A ring of 24 squares around 1/3 of a flux quantum

· · A B · ·
C D E F G ·
H ○ ○ I J K
L M N O P Q
R S T U V W
· X · · · ·

A flux f = 1/3 threads the hole ○, and the lettered unit squares are field-free, with Neumann walls. Bound the lowest eigenvalue λ₁ of the continuum magnetic Laplacian.

Bounds, including those on the difference between two levels, are rounded outwards (lower ones down, upper ones up). Gaps and that difference come from the printed bounds.

For an upper bound, let ψ have constant modulus, and let its phase change only across the strips from the hole to the outside: D and H of length 1; AE and NT of length 2; IJK and MSX of length 3. They add like resistors, to Σ1/length = 11/3, so λ₁ ≤ (2π/3)²/(24×11/3) ≤ 0.0499.

From below, split ψ into its means on the squares and a remainder, which costs at least π². That gives 1/λ₁ ≤ 1/a + 1/π², where a is the lowest level of the squares' graph Laplacian, with the phase 2π/3 on LM and RS. Less 0.0211, that matrix has these Gaussian pivots:

square | neighbours | diagonal | pivot
A | B E | 1.9789 | 1.979
B | A F | 1.9789 | 1.474
C | D H | 1.9789 | 1.979
D | C E | 1.9789 | 1.474
E | A D F | 2.9789 | 1.622
F | B E G I | 3.9789 | 2.188
G | F J | 1.9789 | 1.522
H | C L | 1.9789 | 1.180
I | F J O | 2.9789 | 2.361
J | G I K P | 3.9789 | 2.586
K | J Q | 1.9789 | 1.592
L | H M R | 2.9789 | 2.112
M | L N S | 2.9789 | 2.505
N | M O T | 2.9789 | 2.580
O | I N P U | 3.9789 | 3.021
P | J O Q V | 3.9789 | 2.962
Q | K P W | 2.9789 | 1.772
R | L S | 1.9789 | 1.398
S | M R T X | 3.9789 | 2.442
T | N S U | 2.9789 | 1.890
U | O T V | 2.9789 | 1.796
V | P U W | 2.9789 | 1.649
W | Q V | 1.9789 | 0.263
X | S | 0.9789 | 0.00074

All 24 are positive, so a > 0.0211 and λ₁ ≥ 0.0210. On Crouzeix–Raviart triangles of diameter h:

h | edges | Liu's bound | linear Ritz | gap/Ritz | time
1 | 159 | 0.0229 | 0.0287 | 20% | 20 ms
1/2 | 606 | 0.0243 | 0.0267 | 9.0% | 40 ms
1/4 | 2364 | 0.02502 | 0.02592 | 3.5% | 80 ms
1/8 | 9336 | 0.02528 | 0.02564 | 1.4% | 0.4 s

Given Liu's bound on a higher level, Lehmann–Goerisch with quartic elements encloses two.

f | graph bound | given | λ₁ | λ₂ | strips' bound
1/12 | 0.00145 | λ₃ ≥ 0.3 | 0.001763 to 0.001764 | 0.2248 to 0.2249 | π²/3168 ≤ 0.00312
1/6 | 0.00577 | λ₃ ≥ 0.329 | 0.006946 to 0.006947 | 0.1966 to 0.1967 | π²/792 ≤ 0.0125
1/4 | 0.0125 | λ₃ ≥ 0.356 | 0.01515 to 0.01516 | 0.1685 to 0.1686 | π²/352 ≤ 0.0281
1/3 | 0.0210 | λ₃ ≥ 0.38 | 0.02545 to 0.02546 | 0.1433 to 0.1434 | π²/198 ≤ 0.0499
5/12 | 0.0292 | λ₃ ≥ 0.396 | 0.03548 to 0.03549 | 0.1242 to 0.1243 | 25π²/3168 ≤ 0.0779
1/2 | 0.0329 | λ₃ ≥ 0.401 | 0.04016 to 0.04018 | 0.1164 to 0.1165 | π²/88 ≤ 0.113

At f = 1/2 they avoid crossing by 0.0762 to 0.0764, and the lower quartic state has these probabilities, in percent and uncertified:

   ·    ·  2.8  3.5    ·    ·
<0.1  0.6  2.4  4.0  5.0    ·
 0.6    ○    ○  5.0  5.7  6.3
 2.3  3.5  4.7  5.5  6.2  6.6
 3.3  4.0  4.9  5.7  6.4  6.7
   ·  4.3    ·    ·    ·    ·